Ground-state bootstrap of a triangle of double wells

On the whole of ℝ³, with ħ = 1, H = ½(p_x² + p_y² + p_z²) + V and
  V = −(x² + y² + z²) + 0.25(x⁴ + y⁴ + z⁴) + 0.1[(x − y)⁴ + (x − z)⁴ + (y − z)⁴] − 0.5x.
Bound the ground energy E₀ on both sides.

Bounds, including derived ones, are rounded outwards (lower ones down, upper ones up). Widths, growth factors and percentages come from the printed numbers, and keep two significant digits.

Expanded, V = 0.45x⁴ − 0.4x³y − 0.4x³z + 0.6x²y² + 0.6x²z² − 0.4xy³ − 0.4xz³ + 0.45y⁴ − 0.4y³z + 0.6y²z² − 0.4yz³ + 0.45z⁴ − x² − y² − z² − 0.5x. The ground state is invariant under (y, z) → (z, y). The partial derivatives of V are
  V_x = 1.8x³ − 1.2x²y − 1.2x²z + 1.2xy² + 1.2xz² − 0.4y³ − 0.4z³ − 2x − 0.5
  V_y = −0.4x³ + 1.2x²y − 1.2xy² + 1.8y³ − 1.2y²z + 1.2yz² − 0.4z³ − 2y
  V_z = −0.4x³ + 1.2x²z − 1.2xz² − 0.4y³ + 1.2y²z − 1.2yz² + 1.8z³ − 2z
Stationarity, ⟨[H, O]⟩ = 0, gives
  O = xp_x: ⟨p_x²⟩ = 1.8⟨x⁴⟩ − 1.2⟨x³y⟩ − 1.2⟨x³z⟩ + 1.2⟨x²y²⟩ + 1.2⟨x²z²⟩ − 0.4⟨xy³⟩ − 0.4⟨xz³⟩ − 2⟨x²⟩ − 0.5⟨x⟩
  O = yp_y: ⟨p_y²⟩ = −0.4⟨x³y⟩ + 1.2⟨x²y²⟩ − 1.2⟨xy³⟩ + 1.8⟨y⁴⟩ − 1.2⟨y³z⟩ + 1.2⟨y²z²⟩ − 0.4⟨yz³⟩ − 2⟨y²⟩
  O = p_x: 1.8⟨x³⟩ − 1.2⟨x²y⟩ − 1.2⟨x²z⟩ + 1.2⟨xy²⟩ + 1.2⟨xz²⟩ − 0.4⟨y³⟩ − 0.4⟨z³⟩ − 2⟨x⟩ − 0.5 = 0
  O = p_y: −0.4⟨x³⟩ + 1.2⟨x²y⟩ − 1.2⟨xy²⟩ + 1.8⟨y³⟩ − 1.2⟨y²z⟩ + 1.2⟨yz²⟩ − 0.4⟨z³⟩ − 2⟨y⟩ = 0
  O = xp_y − yp_x: −0.4⟨x⁴⟩ − 0.6⟨x³y⟩ + 1.2⟨x²yz⟩ + 0.6⟨xy³⟩ − 1.2⟨xy²z⟩ − 0.4⟨xz³⟩ + 0.4⟨y⁴⟩ + 0.4⟨yz³⟩ + 0.5⟨y⟩ = 0
So E₀ = ⟨ε⟩, with ε = 1.35x⁴ − 1.2x³y − 1.2x³z + 1.8x²y² + 1.8x²z² − 1.2xy³ − 1.2xz³ + 1.35y⁴ − 1.2y³z + 1.8y²z² − 1.2yz³ + 1.35z⁴ − 2x² − 2y² − 2z² − 0.75x.

Every state has ⟨O†O⟩ ≥ 0, and the ground state also has ⟨O†[H, O]⟩ ≥ 0, as O cannot lower its energy. For O = ∂_x + W, with a polynomial W, these are ⟨P⟩ ≥ 0 and ⟨N⟩ ≥ 0, where
  P = xV_x + W² − W_x, N = ½V_xx − 2WV_x + 0.5|∇W|², and likewise in the other variables.

From below:
  O = ∂_x − 1.2 + x − 0.5y − 0.5z + 0.5x² − 0.2xy − 0.2xz + 0.3y² − 0.1yz + 0.3z²: P₁ = 2.05x⁴ − 1.4x³y − 1.4x³z + 1.54x²y² − 0.02x²yz + 1.54x²z² − 0.52xy³ − 0.08xy²z − 0.08xyz² − 0.52xz³ + 0.09y⁴ − 0.06y³z + 0.19y²z² − 0.06yz³ + 0.09z⁴ + x³ − 0.9x²y − 0.9x²z + 0.8xy² + 0.2xyz + 0.8xz² − 0.3y³ − 0.2y²z − 0.2yz² − 0.3z³ − 2.2x² − 0.52xy − 0.52xz − 0.47y² + 0.74yz − 0.47z² − 3.9x + 1.4y + 1.4z + 0.44
  O = ∂_y − 0.8 − 0.6x + 1.1y − 0.5z + 0.3x² − 0.1xy − 0.2xz + 0.2y² − 0.1yz + 0.3z²: P₂ = 0.09x⁴ − 0.46x³y − 0.12x³z + 1.33x²y² − 0.02x²yz + 0.22x²z² − 1.24xy³ − 0.06xy²z − 0.02xyz² − 0.12xz³ + 1.84y⁴ − 1.24y³z + 1.33y²z² − 0.46yz³ + 0.09z⁴ − 0.36x³ + 0.78x²y − 0.06x²z − 0.46xy² − 0.22xyz − 0.16xz² + 0.44y³ − 0.42y²z + 0.76yz² − 0.3z³ − 0.12x² − 1.16xy + 0.92xz − 1.11y² − 0.94yz − 0.23z² + 1.06x − 2.16y + 0.9z − 0.46
  O = ∂_z − 0.8 − 0.6x − 0.5y + 1.1z + 0.3x² − 0.2xy − 0.1xz + 0.3y² − 0.1yz + 0.2z²: P₃ = 0.09x⁴ − 0.12x³y − 0.46x³z + 0.22x²y² − 0.02x²yz + 1.33x²z² − 0.12xy³ − 0.02xy²z − 0.06xyz² − 1.24xz³ + 0.09y⁴ − 0.46y³z + 1.33y²z² − 1.24yz³ + 1.84z⁴ − 0.36x³ − 0.06x²y + 0.78x²z − 0.16xy² − 0.22xyz − 0.46xz² − 0.3y³ + 0.76y²z − 0.42yz² + 0.44z³ − 0.12x² + 0.92xy − 1.16xz − 0.23y² − 0.94yz − 1.11z² + 1.06x + 0.9y − 2.16z − 0.46
  ε − 0.5P₁ − 0.5P₂ − 0.5P₃ = 0.235x⁴ − 0.21x³y − 0.21x³z + 0.255x²y² + 0.03x²yz + 0.255x²z² − 0.26xy³ + 0.08xy²z + 0.08xyz² − 0.26xz³ + 0.34y⁴ − 0.32y³z + 0.375y²z² − 0.32yz³ + 0.34z⁴ − 0.14x³ + 0.09x²y + 0.09x²z − 0.09xy² + 0.12xyz − 0.09xz² + 0.08y³ − 0.07y²z − 0.07yz² + 0.08z³ − 0.78x² + 0.38xy + 0.38xz − 1.095y² + 0.57yz − 1.095z² + 0.14x − 0.07y − 0.07z + 0.24
This is −1.55 plus a sum of squares, whose exact Gram matrix has size 10.
Hence E₀ ≥ −1.55.

From above:
  O = ∂_x + 1.7x − 0.1y − 0.1z: N₄ = −6.12x⁴ + 4.44x³y + 4.44x³z − 4.32x²y² − 0.48x²yz − 4.32x²z² + 1.6xy³ + 0.24xy²z + 0.24xyz² + 1.6xz³ − 0.08y⁴ − 0.08y³z − 0.08yz³ − 0.08z⁴ + 9.5x² − 1.6xy − 1.6xz + 0.6y² + 0.6z² + 1.7x − 0.1y − 0.1z + 0.455
  O = ∂_y − 0.1x + 1.8y − 0.1z: N₅ = −0.08x⁴ + 1.68x³y − 0.08x³z − 4.56x²y² + 0.24x²yz + 4.68xy³ − 0.48xy²z + 0.24xyz² − 0.08xz³ − 6.48y⁴ + 4.68y³z − 4.56y²z² + 1.68yz³ − 0.08z⁴ + 0.6x² − 1.6xy + 9.9y² − 1.6yz + 0.6z² + 0.63
  O = ∂_z − 0.1x − 0.1y + 1.8z: N₆ = −0.08x⁴ − 0.08x³y + 1.68x³z + 0.24x²yz − 4.56x²z² − 0.08xy³ + 0.24xy²z − 0.48xyz² + 4.68xz³ − 0.08y⁴ + 1.68y³z − 4.56y²z² + 4.68yz³ − 6.48z⁴ + 0.6x² − 1.6xz + 0.6y² − 1.6yz + 9.9z² + 0.63
  −ε − 0.26N₄ − 0.24N₅ − 0.24N₆ − 0.1V_x + 0.07V_y + 0.07V_z = 0.2796x⁴ − 0.3384x³y − 0.3384x³z + 0.4176x²y² + 0.0096x²yz + 0.4176x²z² − 0.32xy³ − 0.0048xy²z − 0.0048xyz² − 0.32xz³ + 0.2452y⁴ − 0.3056y³z + 0.3888y²z² − 0.3056yz³ + 0.2452z⁴ − 0.236x³ + 0.204x²y + 0.204x²z − 0.204xy² − 0.204xz² + 0.138y³ + 0.138z³ − 0.758x² + 0.8xy + 0.8xz − 0.676y² + 0.768yz − 0.676z² + 0.508x − 0.114y − 0.114z − 0.3707
This is −1.4 plus a sum of squares, whose exact Gram matrix has size 10.
Hence E₀ ≤ 1.4.

Give weight 1 to x, y and z and weight 2 to each momentum. Both conditions, for all O up to a total weight, and stationarity, for products of two such O, form a semidefinite program in the moments. Its least and greatest ⟨H⟩ bound E₀, and its duals are checked exactly. The width between the bounds is relative to the zero-point energy, E₀ − min V ≈ 2.99.

constraints | free moments | lower | upper | width | seconds
⟨V⟩ with position moments only | 21 | −3.7360 | none | — | 0.03
weight 2, without ⟨O†[H, O]⟩ ≥ 0 | 18 | −1.38 | none | — | 0.04
weight 2 (13 operators) | 28 | −1.38 | 0.92 | 0.77 | 0.08
weight 3 (32 operators) | 78 | −0.759 | 0.38 | 0.38 | 0.5
weight 4 (71 operators) | 149 | −0.74302 | −0.07 | 0.23 | 5
weight 5 (140 operators) | 297 | −0.7427474 | −0.74258 | 5.6×10⁻⁵ | 80

Trial states give E₀ ≤ −0.709 (Hartree product) and E₀ ≤ −0.7427438 (24 oscillator states a variable). The bootstrap's upper bound passes the first at weight 5.

With constraints left out at weight 3, each bound's distance from the opposite end of the best interval, [−0.7427474, −0.7427438], grows by the factor in brackets:

restriction | lower | upper
no O above weight 2 mixes variables | −0.818 (×4.6) | 0.52 (×1.1)
no O above weight 2 mixes three variables | −0.759 (×1.0) | 0.38 (×1.0)
⟨O†O⟩ only without momenta | −2.58 (×110) | 0.74 (×1.3)
⟨O†[H, O]⟩ ≥ 0 only to weight 2, stationarity kept | −1.38 (×39) | 0.92 (×1.5)
no O of weight 3 acts on y or z | −1.13 (×24) | 0.74 (×1.3)

The same constraints bound other means. The further columns are uncertified.

mean of | certified at weight 3 | a loose optimum at weight 2, without ⟨O†[H, O]⟩ ≥ 0 | Hartree product state
x | [−0.8, 1.3] | 0.12 | 1.25
y | [−1.0, 1.2] | 0.021 | 1.13
x² | [0.6, 1.9] | 1.72 | 1.81
y² | [0.78, 1.57] | 1.74 | 1.56
xy | [0.3, 1.5] | 1.42 | 1.42
yz | [0.43, 1.32] | 1.43 | 1.28
x⁴ | [1.3, 4.9] | 3.42 | 4.80
p_x² | [0.57, 1.04] | 0.57 | 1.05

The covariance of x and y is in [−1.3, 2.8], which leaves its sign open. A Gaussian with variances 0.23, 0.25 and 0.25, centred at (1.3, 1.1, 1.1), gives E₀ ≤ −0.639, above the best upper bound by 3.5% of the zero-point energy. The harmonic approximation min V + ½Σω, with min V ≈ −3.736 and ω ≈ 2.00, 2.00, 2.24, gives −0.616, which is provably too high.